Weighted clusters for a compass–Heisenberg-type model on the checkerboard lattice, K = (−1, −1), J = 0.1

Spins 1/2 with Pauli matrices σ = (X, Y, Z) sit on the infinite checkerboard lattice (a square lattice with both diagonals in every other square). Its 2D cell has two sites (A1, A2), and A2(−1,0) is A2 shifted by (−1,0) cells. Each cell's six bonds form two symmetry classes:
class 1, K₁ = −1: x-bonds A1–A2, A1–A2(−1,0), A1–A2(0,−1), A1–A2(−1,−1) (making a connected net)
class 2, K₂ = −1: y-bond A1–A1(0,1); z-bond A2–A2(1,0) (making chains)
H = Σ K σᵞᵢσᵞⱼ + J Σ σᵢ·σⱼ counts each bond once, with J = 0.1. Here γ is the bond's own axis. Bound the ground-state energy per site, e.

Bounds are rounded outwards (lower ones down, upper ones up). Gaps and percentages come from the printed numbers.

Let k₁, k₂ be the means of ⟨σᵞσᵞ⟩ over each class and c₁, c₂ those of ⟨σ·σ⟩ over each class. Then e = −2k₁ − k₂ + 0.2 c₁ + 0.1 c₂. A symmetry that permutes the bonds' axes permutes X, Y and Z with them, by a rotation that includes time reversal if the permutation is odd. One bond is diagonal in Bell states, with levels 0.7, 1.1, −0.9, −0.9. Term by term, e ≥ −3 × 0.9 = −2.7000.

Any state bounds e from above. These repeat a unit along the given cell vectors, perhaps with commuting or disjoint gates on top, so that interval arithmetic can evaluate them on the infinite lattice.
optimized unit | repeated by | e ≤
two unentangled spins | (1,0) (0,1) | −1.7 + 10⁻⁶
two spins with 6 commuting gates exp(−iθSᶻSᶻ), one a bond, in local axes | (1,0) (0,1) | −1.7707
one 16-site cluster | (2,2) (2,−2) | −1.7449
one 16-site cluster joined by three 4-site gates | (2,−2) (1,3) | −1.7716

For Anderson's cluster bound, spread one cell's total couplings, −4 for k₁, −2 for k₂, 0.4 for c₁ and 0.2 for c₂, over the matching terms in a cluster, to make an operator W. Averaged over its symmetry copies, ⟨W⟩ = 2e in the ground state, so e ≥ λ/2 for its lowest eigenvalue λ. The weights can be tuned, and other terms added with weights that cancel over equivalent places, since neither changes that average. These are six of 50 clusters tried with tuned weights, each the best trade-off of bound and simplicity in its size range, except V, picked as a weaker contrast:
I, a tetrahedron with one of its twelve neighbours: A1, A2, A1(0,1), A2(−1,0), A2(−2,0)
II, a triangle with four of its ten neighbours: A1, A2, A1(0,1), A2(−1,0), A2(1,0), A1(0,−1), A1(0,2)
III, a tetrahedron with four of its twelve neighbours: A1, A2, A1(0,1), A2(−1,0), A1(0,−1), A2(1,0), A1(0,2), A2(−2,0)
IV, a class-2 bond with four of its eight neighbours and four further sites: A1, A1(0,1), A2, A2(−1,0), A1(0,−1), A1(0,2), A2(1,0), A2(−2,0), A1(0,−2), A1(0,3)
V, A1 with its six neighbours and four further sites: A1, A1(0,1), A1(0,−1), A1(0,2), A1(0,−2), A1(0,3), A1(0,−3), A2, A2(−1,0), A2(0,−1), A2(−1,−1)
VI, a tetrahedron with four of its twelve neighbours and four further sites: A1, A2, A1(0,1), A2(−1,0), A1(0,−1), A2(1,0), A1(0,2), A2(−2,0), A1(0,−2), A2(2,0), A1(0,3), A2(−3,0)

The table has certified lower bounds on e, with the number of free weights in brackets. The gap is from a row's best bound to the best trial state's energy, relative to that energy's magnitude, 1.7716.
cluster | sites | bonds by class | equal weights | tuned weights | added pair terms | added four-site terms | gap | seconds
I | 5 | 4+3 | −1.9156 | −1.8215 (6) | −1.7932 (13) | −1.7907 (20) | 1.1% | 0.1
II | 7 | 4+5 | −1.8981 | −1.7848 (8) | −1.7822 (27) | not run | 0.60% | 0.5
III | 8 | 4+6 | −1.8985 | −1.7821 (2) | −1.7821 (4) | none free | 0.59% | 0.8
IV | 10 | 4+8 | −2.0686 | −1.7783 (8) | −1.7752 (33) | not run | 0.20% | 4
V | 11 | 8+8 | −2.0388 | −1.7920 (8) | −1.7749 (35) | not run | 0.19% | 6
VI | 12 | 4+10 | −2.1759 | −1.7768 (4) | −1.7749 (14) | not run | 0.19% | 6
On V, tuned weights close 92% of the gap from −2.0388 and added pair terms 6.4%.

Number the sites of IV from 1 to 10. Each row's terms share its weight evenly.
for | terms | equal weight | mean in a ground state of that W | tuned weight
k₁ | 1–3, 1–4, 2–3, 2–4 | −4 | 0.969 | −4
k₂ | 1–2 | −0.25 | 0.139 | −0.6
k₂ | 1–5, 2–6 | −0.5 | 0.161 | −0.37
k₂ | 3–4 | −0.25 | 0.125 | −0.54
k₂ | 3–7, 4–8 | −0.5 | 0.150 | −0.43
k₂ | 5–9, 6–10 | −0.5 | 0.996 | −0.06
c₁ | 1–3, 1–4, 2–3, 2–4 | 0.4 | 0.965 | 0.4
c₂ | 1–2 | 0.025 | 1.000 | 0.6
c₂ | 1–5, 2–6 | 0.05 | 0.072 | −0.62
c₂ | 3–4 | 0.025 | 0.994 | 0.4
c₂ | 3–7, 4–8 | 0.05 | −0.587 | −0.16
c₂ | 5–9, 6–10 | 0.05 | 0.995 | −0.02
Equal weights let k₂ be 0.125 on 3–4 but 0.996 on the equivalent 5–9. Tuning gives these two terms the weights −0.54 and −0.030, and both means become 0.171 in a mixture of the tuned W's lowest states. With these rounded weights, interval Cholesky factorization proves W ≥ −3.5566, so e ≥ −1.7783.

That optimum still tells apart operators that the lattice makes equivalent. Added terms equalize the set below, the best of up to four tried, using two of the 25 further free weights.
added terms | mean beforehand | weight
X₁X₁₀, X₂X₉ | 0.927 | −0.11
X₅X₆ | 0.944 | −0.04
X₇X₈ | 0.969 | 0.15
The twelve earlier weights are now −4, −0.6, −0.4, −0.57, −0.35, −0.08, 0.4, 0.54, −0.48, 0.49, −0.43, 0.08. With this rounding, W ≥ −3.5533, so e ≥ −1.7767, a gain of 0.0016. The table's −1.7752 comes from a separate certificate, with all 33 free weights tuned to seven decimals.

The best lower bound is the table's entry for V with added pair terms, whose certificate isn't printed. So −1.7749 ≤ e ≤ −1.7716, which is 0.0716 to 0.0749 below the unentangled state's −1.7. Diagonalizing 16 sites with periods (2,2) (2,−2) gives an uncertified −1.7739.
uncertified mean | optimum of cluster V | best trial state | difference × coefficient in e
k₁ | 0.9518 | 0.9588 | −0.0140
k₂ | 0.1589 | 0.1437 | 0.0152
c₁ | 0.9481 | 0.9586 | 0.0021
c₂ | 0.9816 | 0.9803 | −0.0001
The last column adds up to 0.0032, which differs from cluster V's gap of 0.0033 owing to rounding.

Retuning cluster IV, without added terms, at other values of J gives these bounds, beside its uncertified means:
J | e ≥ | k₁ | k₂ | c₁ | c₂
−0.5 | −3.5421 | 0.98 | 0.09 | 0.99 | 1.00
−0.3 | −2.9489 | 0.98 | 0.10 | 0.98 | 0.99
−0.1 | −2.3593 | 0.97 | 0.13 | 0.97 | 0.99
0.3 | −1.2400 | 0.76 | 0.39 | 0.67 | 0.88
0.5 | −1.1599 | −0.10 | 0.72 | −1.11 | 0.94
0.9 | −1.9931 | −0.31 | 0.28 | −1.41 | 0.23
Used as a trial state at another J, the original ground state has energy e + (2c₁ + c₂)(J − 0.1), which can't be below that row's bound. Since e ≤ −1.7716, J = 0.3 gives 2c₁ + c₂ ≥ (−1.2400 + 1.7716)/0.2 ≥ 2.658 and J = −0.1 gives 2c₁ + c₂ ≤ (−2.3593 + 1.7716)/(−0.2) ≤ 2.939.